The critical coupling of a confined well in two dimensions

A particle in two dimensions is kept in r < 1, with ∂ψ/∂n = −4ψ at r = 1. It has H = p² − λv, with ħ = 1 and v = 1/r − r. Enclose the coupling λ₁ above which it has a negative level.

Bounds are rounded outwards (lower ones down, upper ones up), and β is rounded up. Gaps and percentages come from the rounded numbers as printed.

The lowest state f is radial. Here ∇²f = f″ + f′/r, with weight r. The wall sets f′(1) = −4f(1). Let G invert f ↦ −∇²f; here Grⁿ = ((n + 6)/4 − rⁿ⁺²)/((n + 2)²). Then 1/λ₁ is the top eigenvalue of the positive Birman–Schwinger operator K = Gv. The trace of K is (Gv)(0) = 5/4 − 7/36 = 19/18, so λ₁ ≥ 18/19 > 0.947.

For f > 0 and g = Kf, −∇²g = vf, so Barta's inequality and the Rayleigh quotient of g give inf f/g ≤ λ₁ ≤ ∫vfg/∫vg². Integrals use ∫rⁿ = 1/(n + 2) with the weight.

With f = 1, vf = 1/r − r and g = (1/18)h, where h = 19 − 18r + 2r³.
  (19 − 18r + 2r³)(f/g − 18/19) = 324r/19 − 36r³/19 = r(1 − r)(36/19 + 36r/19) + 288r/19 ≥ 0
  ∫vfh = 19 − 9 − 19/3 + 5 − 1/3 = 25/3
  ∫vh² = 361 − 342 − 37/3 + 190 − 396/5 − 38/3 + 76/7 − 4/9 = 36292/315
So λ₁ ≥ 18/19 > 0.947 and λ₁ ≤ 18·(25/3)/(36292/315) = 23625/18146 < 1.302.

By the trace, K's other eigenvalues are at most 19/18 − 18146/23625 ≤ 0.29 = β. This f has ∫vf² = 1 − 1/3 = 2/3, and Temple's inequality for K gives λ₁ ≥ (∫vfg − β∫vf²)/(∫vg² − β∫vfg) = (25/54 − 0.29·(2/3))/(9073/25515 − 0.29·(25/54)) > 1.218.

So 1.218 ≤ λ₁ ≤ 1.302, a gap of 6.5% of λ₁ itself. Numerically (uncertified) λ₁ ≈ 1.2832. On the same scale the lower bounds 0.947, 0.947 and 1.218 miss it by 26%, 26% and 5.1%, and the upper by 1.5%.